Temple's inequality for a sum of exponentials

(a) A particle in three dimensions has H = −∇² + V with V = −60e^(−r) + 10e^(−2r) (ħ²/2m = 1). E₀ is its lowest energy. Enclose E₀ from the mean and variance of H in simple states, with a proved bound on the next level.
(b) As in (a), with V = −60e^(−r) + 16e^(−2r).

Bounds are rounded outwards (lower ones down, upper ones up), ρ is rounded down, and energy variances are rounded up. Gaps and percentages come from the rounded numbers as printed.

(a) The ground state has no node, so work among s states. On u = rψ, with u(0) = 0, H acts as −u″ + Vu. Put z = 1 − e^(−r) ∈ (0, 1), so that z′ = 1 − z and V = −50 + 40z + 10z².

Let E₁ be the bottom of the rest of the spectrum in this sector. The Hulthén potential V₀ = −13/z has levels eₙ = −(13 + (n + 1)²)²/(2n + 2)² while (n + 1)² < 13, and a continuum from −13. Since
  z(V − V₀ + 5/3) = 13 − 145z/3 + 40z² + 10z³ = 10z(z − 1/2)² + 50(z − 61/120)² + 23/288 ≥ 0
min–max gives E₁ ≥ −289/16 − 5/3 = −947/48.

If E₁ ≥ ρ, then (H − E₀)(H − ρ) ≥ 0, so a state of mean energy η < ρ and variance σ² gives Temple's bounds η − σ²/(ρ − η) ≤ E₀ ≤ η. Take ρ = −79/4.

For u = φ = z e^(−3r/2), (H + 225/4)u = (4/z + 40z + 10z²)φ. Averaging over the normalized φ², ⟨zⁿ⁺¹⟩/⟨zⁿ⟩ = (n + 3)/(n + 6), so ⟨1/z²⟩ = 10, ⟨1/z⟩ = 5/2, ⟨z⟩ = 1/2, ⟨z²⟩ = 2/7, ⟨z³⟩ = 5/28 and ⟨z⁴⟩ = 5/42. Then
  (u, (H + 225/4)u) = ⟨4/z + 40z + 10z²⟩ = 10 + 20 + 20/7 = 230/7
  ‖(H + 225/4)u‖² = ⟨16/z² + 320 + 80z + 1600z² + 800z³ + 100z⁴⟩ = 160 + 320 + 40 + 3200/7 + 1000/7 + 250/21 = 23770/21
so η = −225/4 + 230/7 = −655/28 and σ² = 23770/21 − (230/7)² = 7690/147. Thus E₀ ≥ −655/28 − (7690/147)/(−79/4 + 655/28) = −23105/612 > −37.76.

For u = (1 + 4z)φ with φ = z e^(−3r), (H + 26)u = (−1/z + 32 − 156z + 170z² + 40z³)φ. Averaging over the normalized φ², ⟨zⁿ⁺¹⟩/⟨zⁿ⟩ = (n + 3)/(n + 9), so ⟨1/z²⟩ = 28, ⟨1/z⟩ = 4, ⟨z⟩ = 1/3, ⟨z²⟩ = 2/15, ⟨z³⟩ = 2/33, ⟨z⁴⟩ = 1/33, ⟨z⁵⟩ = 7/429 and ⟨z⁶⟩ = 4/429. Then
  ‖u‖² = ⟨1 + 8z + 16z²⟩ = 1 + 8/3 + 32/15 = 29/5
  (u, (H + 26)u) = ⟨−1/z + 28 − 28z − 454z² + 720z³ + 160z⁴⟩ = −4 + 28 − 28/3 − 908/15 + 480/11 + 160/33 = 144/55
  ‖(H + 26)u‖² = ⟨1/z² − 64/z + 1336 − 10324z + 35136z² − 50480z³ + 16420z⁴ + 13600z⁵ + 1600z⁶⟩ = 28 − 256 + 1336 − 10324/3 + 23424/5 − 100960/33 + 16420/33 + 95200/429 + 6400/429 = 18932/715
so η = −26 + (144/55)/(29/5) = −8150/319 and σ² = (18932/715)/(29/5) − (144/319)² < 4.37. Thus E₀ ≥ −8150/319 − 4.37/(−79/4 + 8150/319) > −26.31.

So −26.31 ≤ E₀ ≤ −25.54, a gap of 3.2% of the zero-point energy (24.3). Numerically (uncertified) E₀ ≈ −25.719. On the same scale the lower bounds −37.76 and −26.31 miss it by 50% and 2.4%, and the upper bounds −23.39 and −25.54 by 9.6% and 0.74%. Weinstein's η − σ, which is first order in σ, gives only E₀ ≥ −27.64 for the last state.

(b) Put z = 1 − e^(−r) ∈ (0, 1), so that z′ = 1 − z and V = −44 + 28z + 16z².

The Hulthén potential V₀ = −11/z has levels eₙ = −(11 + (n + 1)²)²/(2n + 2)² while (n + 1)² < 11, and a continuum from −11. Since
  z(V − V₀ + 4) = 11 − 40z + 28z² + 16z³ = (z − 1/2)²(44 + 16z) ≥ 0
min–max gives E₁ ≥ −225/16 − 4 = −289/16.

Take ρ = −289/16.

For u = φ = z e^(−3r/2), (H + 201/4)u = (4/z + 28z + 16z²)φ. Averaging over the normalized φ², ⟨zⁿ⁺¹⟩/⟨zⁿ⟩ = (n + 3)/(n + 6), so ⟨1/z²⟩ = 10, ⟨1/z⟩ = 5/2, ⟨z⟩ = 1/2, ⟨z²⟩ = 2/7, ⟨z³⟩ = 5/28 and ⟨z⁴⟩ = 5/42. Then
  (u, (H + 201/4)u) = ⟨4/z + 28z + 16z²⟩ = 10 + 14 + 32/7 = 200/7
  ‖(H + 201/4)u‖² = ⟨16/z² + 224 + 128z + 784z² + 896z³ + 256z⁴⟩ = 160 + 224 + 64 + 224 + 160 + 640/21 = 18112/21
so η = −201/4 + 200/7 = −607/28 and σ² = 18112/21 − (200/7)² = 6784/147. Thus E₀ ≥ −607/28 − (6784/147)/(−289/16 + 607/28) > −34.45.

For u = (1 + 4z)φ with φ = z e^(−3r), (H + 23)u = (−1/z + 35 − 156z + 128z² + 64z³)φ. Averaging over the normalized φ², ⟨zⁿ⁺¹⟩/⟨zⁿ⟩ = (n + 3)/(n + 9), so ⟨1/z²⟩ = 28, ⟨1/z⟩ = 4, ⟨z⟩ = 1/3, ⟨z²⟩ = 2/15, ⟨z³⟩ = 2/33, ⟨z⁴⟩ = 1/33, ⟨z⁵⟩ = 7/429 and ⟨z⁶⟩ = 4/429. Then
  ‖u‖² = ⟨1 + 8z + 16z²⟩ = 1 + 8/3 + 32/15 = 29/5
  (u, (H + 23)u) = ⟨−1/z + 31 − 16z − 496z² + 576z³ + 256z⁴⟩ = −4 + 31 − 16/3 − 992/15 + 384/11 + 256/33 = −9/5
  ‖(H + 23)u‖² = ⟨1/z² − 70/z + 1537 − 11176z + 33168z² − 35456z³ − 3584z⁴ + 16384z⁵ + 4096z⁶⟩ = 28 − 280 + 1537 − 11176/3 + 22112/5 − 70912/33 − 3584/33 + 114688/429 + 16384/429 = 21551/715
so η = −23 + (−9/5)/(29/5) = −676/29 and σ² = (21551/715)/(29/5) − (9/29)² < 5.11. Thus E₀ ≥ −676/29 − 5.11/(−289/16 + 676/29) > −24.29.

So −24.29 ≤ E₀ ≤ −23.31, a gap of 4.8% of the zero-point energy (20.6). Numerically (uncertified) E₀ ≈ −23.438. On the same scale the lower bounds −34.45 and −24.29 miss it by 53% and 4.1%, and the upper bounds −21.67 and −23.31 by 8.6% and 0.62%. Weinstein's η − σ, which is first order in σ, gives only E₀ ≥ −25.58 for the last state.